Exactly solvable pieces for the spin-1/2 Heisenberg model on the triangle-decorated body-centred cubic lattice, J = (1, 1/2)

Spins 1/2 sit on the infinite body-centred cubic lattice with an extra site joined to both ends of every bond. Its 3D cell has five sites (A, B1 to B4), and A(1,0,0) is A shifted by (1,0,0) cells. Each cell's twelve bonds form two symmetry classes:
class 1, J₁ = 1: A–A(1,0,0), A–A(0,1,0), A–A(0,0,1), A–A(1,1,1) (original bonds, making a connected net)
class 2, J₂ = 1/2: A–B1, A–B1(0,0,−1), A–B2, A–B2(1,0,0), A–B3, A–B3(−1,−1,−1), A–B4, A–B4(0,1,0) (making a connected net)
H = Σ J Sᵢ·Sⱼ counts each bond once, with ħ = 1. Bound the ground-state energy per site, e.

Decimal bounds are rounded outwards (lower ones down, upper ones up). Gaps and percentages come from the printed numbers.

Let cₖ be the mean of ⟨S·S⟩ over class k. The classes have 4/5 and 8/5 bonds per site, so e = (4/5)c₁ + (4/5)c₂. An operator inequality on a small piece, averaged over its symmetry copies, constrains c₁ and c₂ in any state. Minimizing e under such constraints gives a lower bound. A piece's sites are numbered as listed, and a sum of spins shares its letter with its quantum number.

Single bonds allow −3/4 ≤ c₁, c₂ ≤ 1/4, so e ≥ −6/5, with the optimum c = (−3/4, −3/4).

Stars.
(a) On the 16-arm star {A, B1, B2, B3, B4, A(1,0,0), A(−1,0,0), A(0,1,0), A(0,−1,0), A(0,0,1), A(0,0,−1), B1(0,0,−1), B2(1,0,0), B4(0,1,0), A(1,1,1), A(−1,−1,−1), B3(−1,−1,−1)}, K = S₂+…+S₁₇ and T = S₁+K give S₁·K = (1/2)T(T+1) − (1/2)K(K+1) − 3/8, with minimum −9/2 at (K, T) = (8, 15/2) (next −4 at (7, 13/2), then −7/2 at (6, 11/2)). Its eight class-1 and eight class-2 bonds give 8c₁ + 8c₂ ≥ −9/2, which the last optimum's −12 violates.
By (a), e = (1/10)(8c₁ + 8c₂) ≥ −9/20, now at c = (−5/16, −1/4).

Simplices.
(b) On the triangle {A, B1, A(0,0,1)}, T = S₁+S₂+S₃ gives S₁·S₂ + S₁·S₃ + S₂·S₃ = (1/2)T(T+1) − 9/8, with minimum −3/4 at T = 1/2 (next 3/4 at 3/2). Its bonds 1–3 (class 1) and 1–2, 2–3 (class 2) give c₁ + 2c₂ ≥ −3/4, which the last optimum's −13/16 violates.
The new optimum also rests on a piece of an earlier kind.
(c) On the eight-arm star {A, A(1,0,0), A(−1,0,0), A(0,1,0), A(0,−1,0), A(0,0,1), A(0,0,−1), A(1,1,1), A(−1,−1,−1)}, K = S₂+…+S₉ and T = S₁+K give S₁·K = (1/2)T(T+1) − (1/2)K(K+1) − 3/8, with minimum −5/2 at (K, T) = (4, 7/2) (next −2 at (3, 5/2), then −3/2 at (2, 3/2)). Its eight bonds of class 1 give 8c₁ ≥ −5/2, which the last optimum's −5/2 just meets.
By (c) and (b), e = (1/20)(8c₁) + (2/5)(c₁ + 2c₂) ≥ −1/8 − 3/10 = −17/40, now at c = (−5/16, −7/32).

Complete multipartite pieces.
(d) On the complete bipartite graph of 2 + 4 sites {A, A(1,1,0), A(1,0,0), A(0,1,0), A(0,0,−1), A(1,1,1)}, K = S₁+S₂, L = S₃+S₄+S₅+S₆ and T = K+L give K·L = (1/2)T(T+1) − (1/2)L(L+1) − (1/2)K(K+1), with minimum −3 at (K, L, T) = (1, 2, 1) (next −2 at (1, 1, 0)). Its eight bonds of class 1 give 8c₁ ≥ −3, which the last optimum's −5/2 satisfies.
They gain nothing, as c = (−5/16, −7/32) still satisfies the one inequality kept for these pieces.

Pieces with weighted inner bonds gain nothing, as c = (−5/16, −7/32) still satisfies both inequalities kept for these pieces: −2c₁ − c₂ ≥ −3/4, from weights 1 (2–3) and −2 (1–2, 1–3) on the triangle {A, B1, A(0,0,1)}; and c₁ − 4c₂ ≥ −3/4, from weights 1 (2–3) and −2 (1–2, 1–3) on the triangle {B1, A, A(0,0,1)}.

Trial states give upper bounds.
Point the spins in a plane, with A at 0°, B1 at 105°, B2 at 105°, B3 at 105°, B4 at 255°, and turn them by 150°, 210° and 210° per cell along the three axes. Then c₁ = (1/4)cos 150° and c₂ = (1/4)cos 105°, so e ≤ −0.2249.
Put the whole cell up, reversing with each step along the first, second or third axis. Then 4 of 4 and 4 of 8 bonds are antiparallel, so c = (−1/4, 0) and e ≤ −1/5 = −0.2.
On each antiparallel bond, with i up and j down, now apply exp(−2iθ SˣᵢSʸⱼ), and write s = sin θ, u = cos θ. These gates commute, and a partner of spin S shortens a site's mean spin by u^(2S). Summing 2S over a site's partners gives m = 12 (A) and 1 (B1, B2, B3, B4). With g = uᵐ⁻¹, a gated bond's ⟨S·S⟩ is multiplied by gᵢgⱼ + s(gᵢ + gⱼ), and any other's by u^(2S) for each partner that its ends don't share:
  c₁ = −(1/4)u²² − (1/2)su¹¹
  c₂ = −(1/8)s − (1/8)su¹¹
At s = 0.13, c ≈ (−0.2664, −0.0310) and e ≤ −0.2379.

Each row keeps the pieces above it, except in the last column. Gaps run from the exact fractions above to the −0.2379 of the gated state, relative to its magnitude.
pieces added | inequalities kept for these pieces (the strongest for each left side) | e ≥ | gap | e ≥ from these and single bonds
single bonds | 4 | −1.2000 | 404% | −1.2000
stars | 3 | −0.4500 | 89% | −0.4500
simplices | 1 | −0.4250 | 79% | −0.6000
complete multipartite pieces | 1 | −0.4250 | 79% | −0.9000
pieces with weighted inner bonds | 2 | −0.4250 | 79% | −1.2000
The last column also rests on:
  for simplices, e = (2/5)c₁ + (2/5)(c₁ + 2c₂) ≥ −3/10 − 3/10 = −3/5
  for complete multipartite pieces, e = (4/5)c₂ + (1/10)(8c₁) ≥ −3/5 − 3/10 = −9/10
Of the inequalities kept in all rows together, one isn't printed above, as no bound in the table needs it.

So −0.4250 ≤ e ≤ −0.2379. The gated state leaves slack 0.3688 in (c) and 0.4216 in (b). Multiplied by 1/20 and 2/5, that is 10% and 90% of the gap of 0.1871. With e ≤ −0.2379, single bonds and the lettered inequalities force −0.313 ≤ c₁ ≤ 0.156; −0.453 ≤ c₂ ≤ 0.016.

Varying J₂ alone also uses:
  8c₂ ≥ −5/2, from equal weights on the eight-arm star {A, B1, B2, B3, B4, B1(0,0,−1), B2(1,0,0), B4(0,1,0), B3(−1,−1,−1)}
The bound is then a broken line:
J₂ | optimal c | e ≥
0 to 1 | (−5/16, −7/32) | −1/4 − (7/20)J₂
1 to 2 | (−1/8, −5/16) | −1/10 − (1/2)J₂